Is ClNC linear or bent?

Let ρ be the departure of the Cl–N–C angle of ClNC from 180°, in radians, and model the bend as motion in a whole plane with radius ρ. In cm⁻¹,

H = −3.76∇² + V, V = 3820ρ² + 508ρ⁴.

V was fitted to CCSD(T)/def2-TZVPP energies along a relaxed scan to ρ = 0.8 (rms error 3 cm⁻¹), and K = 3.76 comes from the mass-weighted length of that path's inner part; the rounded numbers define H. Its levels E(n, ℓ) have n radial nodes and angular momentum ℓ. Bound γ = 1 − 4[E(0,1) − E(0,0)]/[E(1,0) − E(0,0)], which is −1 for a harmonic linear molecule and +1 for a rigidly bent one. All claims are about this model, not about experiment.

Bounds, including derived ones, are rounded outwards (lower ones down, upper ones up). Slacks come from the printed numbers.

V is lowest at 180°, with harmonic quantum 2√(3.76·3820) = 239.7. Put t = ρ². The uncertainty relation in sector ℓ is ⟨−∇²⟩⟨t⟩ ≥ (ℓ + 1)², so a line under V(t) gives a bound. V exceeds its tangent at t = b by 508(t − b)². For ℓ = 0, b = 0.03 gives −0.457 + 2√(3.76·3850.48), so E(0,0) ≥ 240.19. For ℓ = 1, b = 0.06 gives −1.829 + 4√(3.76·3880.96), so E(0,1) ≥ 481.36. For ℓ = 2, b = 0.09 gives −4.11 + 6√(3.76·3911.44), so E(0,2) ≥ 723.5.

From above, the radial function ρ^p exp(−kt) has ⟨tʲ⟩ = (p + 1)…(p + j)/(2k)ʲ and kinetic energy 2Kk(1 + ℓ²/p), or 2Kk at ℓ = 0. For ℓ = 0, p = 0 and k = 16.1 give kinetic energy 121.07200 and ⟨V⟩ = 118.63354 + 0.97990, so E(0,0) ≤ 240.6855. For ℓ = 1, p = 1 and k = 16.1 give kinetic energy 242.14400 and ⟨V⟩ = 237.26708 + 2.93970, so E(0,1) ≤ 482.3508. For ℓ = 2, p = 2 and k = 16.2 give kinetic energy 365.47200 and ⟨V⟩ = 353.70370 + 5.80704, so E(0,2) ≤ 724.9828.

Barta's bound, the least local energy Hψ/ψ of a nodeless radial function, can follow the shape of V. The function exp(−17.7621t)(1 + 0.607t)^2.9 has local energy

(240.667 + 293.204t + 54.3585t² + 275.896t³ + 187.172t⁴)/(1 + 0.607t)²,

which dips to 240.6671 at t = 0 and 240.6675 at t = 0.058. The table gives its minimum, checked by Sturm's theorem, and each bound's slack, which is its distance to the opposite bound in the last row of the final table, relative to the zero-point energy 240.7.

ℓ | Barta's function | bound | slack | slack of the tangent | slack from above
0 | exp(−17.7621t)(1 + 0.607t)^2.9 | 240.667 | 0.0071% | 0.21% | 0.00064%
1 | ρ exp(−18.9143t)(1 + 0.374t)^7.7 | 482.315 | 0.013% | 0.41% | 0.0016%
2 | ρ² exp(−19.1806t)(1 + 0.346t)^9 | 724.923 | 0.022% | 0.61% | 0.0024%

E(1,0) has a node, so Barta's bound does not reach it. Write V = −8.5852 + 3952.08ρ² + 508(ρ² − 0.13)², and replace the square of R = ρ² − 0.13 by RPR ≤ R², where P projects on N states of the oscillator in front, as Bazley and Fox do. That lowers every level and leaves a finite matrix. With Ritz values from above, in N + 1 states:

N | E(0,0) | E(0,1) | E(0,2) | E(1,0) | γ | time
1 | [240.20, 240.69] | [481.38, 482.35] | [723.5, 725.0] | [723.3, 726.0] | [−1.008, −0.981] | 10 ms
2 | [240.68394, 240.68398] | [482.34681, 482.34685] | [724.97698, 724.97704] | [724.0, 726.0] | [−1.0001, −0.9917] | 10 ms
3 | [240.68397, 240.68398] | [482.34683, 482.34685] | [724.97699, 724.97704] | [725.95007, 725.95016] | [−0.992004, −0.992002] | 10 ms

So in this model ClNC is close to the linear limit. E(1,0) − E(0,2), which is zero for an oscillator, lies in [0.97303, 0.97317]; first order in 508ρ⁴ gives 2·508·3.76/3820 = 1.00.

Gaps and ratios use the printed bounds unless stated. Intermediate decimals and uncertified values are each rounded from full precision. The verdict uses the row N = 3.